Building a superpotential for a hybrid string potential for bottomonium, one function at a time

In the continuum in three dimensions, H = −0.2∇² + V(r), in GeV and GeV⁻¹, for two quarks of mass 5, with V(r) = √(1.25 + 0.04r²) + 0.05/r. Bound the lowest level E with ℓ = 0 and with ℓ = 1 by factorizing H. Errors are relative to the kinetic energy.

Bounds are rounded outwards (lower ones down, upper ones up). Errors come from the printed numbers, unless stated otherwise.

For ℓ = 0 and any φ(r), let A = d/dr − 1/r + φ. On reduced radial functions H = 0.2A†A + L, where L = V + 0.2(φ′ + 2φ/r − φ²), so E ≥ inf L (Barta), as A†A ≥ 0. If the solution of Au = 0 has a finite norm and energy, it gives the upper bound ⟨L⟩. Maximizing inf L is a convex problem. Of 32 candidate terms, each step adds the one that does best and can be rounded and proved in interval arithmetic, with near ties going to the shorter formula. A few of the others, picked by rank, are compared with it, using unrounded and uncertified optima. The tables give each step's bounds, L at a few radii, and the time to round and prove the lower bound. Errors are measured from the middle of the node count's interval.

1. Alone, r/√(100 + r²) leaves an error of 11%. Using r/(100 + r²) instead would make it 1.3 times as large, and using r e^(−0.01r²) instead would make it 1.4 times as large. With φ = 2.7r/√(100 + r²), L = 0.05/r + √(1.25 + 0.04r²) + 1.62/√(100 + r²) − 1.458r²/(100 + r²) − 0.54r²/(100 + r²)^(3/2) ≥ 1.3126, tightest at r ≈ 2.3. Here u = r exp(−2.7√(100 + r²)).
2. Adding 1/(10 + r) removes 95% of the error. That gain would be 99.9% as large with e^(−0.1r), 86% with r/(1 + r²) and under 1% with 1/r. With φ = 3.03r/√(100 + r²) − 1.063/(10 + r), L = 0.05/r + √(1.25 + 0.04r²) + 1.818/√(100 + r²) − 0.4252/(r(10 + r)) − 1.83618r²/(100 + r²) + 1.288356r/((10 + r)√(100 + r²)) − 0.0133938/(10 + r)² − 0.606r²/(100 + r²)^(3/2) ≥ 1.32071, tightest at r ≈ 1.2 and 3.2. Here u = r (10 + r)^(1.063) exp(−3.03√(100 + r²)).
3. Adding r e^(−r) removes 48% of the error. That gain would be 70% as large with e^(−2r), 33% with √r and under 1% with 1/r. With φ = 3.0625r/√(100 + r²) − 1.25/(10 + r) + 0.032r e^(−r), φ′ = 306.25/(100 + r²)^(3/2) + 1.25/(10 + r)² + 0.032(1 − r)e^(−r) and L ≥ 1.32093, tightest at r ≈ 1.4 and 3.2.

A validated node count gives 1.32117140 < E < 1.32117141, with a kinetic energy near 0.0776.
step | lower | error | upper | error | L(0.4) | L(1.3) | L(2.2) | L(3.2) | L(5) | time
1 | 1.3126 | 11% | 1.32153 | 0.46% | 1.4053 | 1.3219 | 1.3127 | 1.3180 | 1.3536 | 10 ms
2 | 1.32071 | 0.59% | 1.3211748 | 0.0044% | 1.32713 | 1.32075 | 1.32104 | 1.32071 | 1.32721 | 30 ms
3 | 1.32093 | 0.31% | 1.3211736 | 0.0028% | 1.32265 | 1.32096 | 1.32107 | 1.32093 | 1.32631 | 60 ms

Refitting without one term multiplies the final unrounded error by 96 (r/√(100 + r²)), 7.5 (1/(10 + r)) and 2.0 (r e^(−r)). At step 2 the dual optimum (uncertified), the lowest-energy distribution that these terms can't rule out, puts probabilities 0.488 and 0.512 at r ≈ 1.23 and 3.14. Its ⟨r⟩ ≈ 2.21 and ⟨V⟩ ≈ 1.24 compare with the true 2.23 and 1.24.

For ℓ = 1, L = V + 0.2(φ′ + 4φ/r − φ²).

1. Alone, r/√(100 + r²) leaves an error of 3.4%. Using r/(100 + r²) instead would make it 2.0 times as large, and using r e^(−0.01r²) instead would make it 2.2 times as large. With φ = 2.8r/√(100 + r²), L = 0.05/r + √(1.25 + 0.04r²) + 2.8/√(100 + r²) − 1.568r²/(100 + r²) − 0.56r²/(100 + r²)^(3/2) ≥ 1.4198, tightest at r ≈ 3.0. Here u = r² exp(−2.8√(100 + r²)).
2. Adding √r removes 87% of the error. That gain would be 99% as large with r e^(−0.5r). With φ = 3.3r/√(100 + r²) − 0.0848√r, L = 0.05/r − 0.07632/√r − 0.001438208r + √(1.25 + 0.04r²) + 3.3/√(100 + r²) + 0.111936r^(3/2)/√(100 + r²) − 2.178r²/(100 + r²) − 0.66r²/(100 + r²)^(3/2) ≥ 1.42371, tightest at r ≈ 1.5 and 3.5.
3. Adding r e^(−0.25r²) removes 66% of the error. That gain would be 66% as large with r/(100 + r²). With φ = 3.53r/√(100 + r²) − 0.1257√r + 0.0177r e^(−0.25r²), φ′ = 353/(100 + r²)^(3/2) − 0.06285/√r + 0.00885(2 − r²)e^(−0.25r²) and L ≥ 1.42411, tightest at r ≈ 2.3 and 4.0.

A validated node count gives 1.424318 < E < 1.424319, with a kinetic energy near 0.133.
step | lower | error | upper | error | L(0.9) | L(1.9) | L(2.9) | L(3.9) | L(6) | time
1 | 1.4198 | 3.4% | 1.42444 | 0.091% | 1.4538 | 1.4257 | 1.4199 | 1.4230 | 1.4608 | 20 ms
2 | 1.42371 | 0.46% | u ∉ L² | – | 1.42641 | 1.42392 | 1.42393 | 1.42391 | 1.4412 | 30 ms
3 | 1.42411 | 0.16% | u ∉ L² | – | 1.42420 | 1.42420 | 1.42420 | 1.42413 | 1.43395 | 70 ms

At step 3 the dual optimum (uncertified), the lowest-energy distribution that these terms can't rule out, puts probabilities 0.05, 0.55 and 0.40 at r ≈ 0.993, 2.32 and 3.99. Its ⟨r⟩ ≈ 2.92 and ⟨V⟩ ≈ 1.29 compare with the true 2.92 and 1.29.

These factorizations alone put the excitation energy between 0.10293 and 0.10351.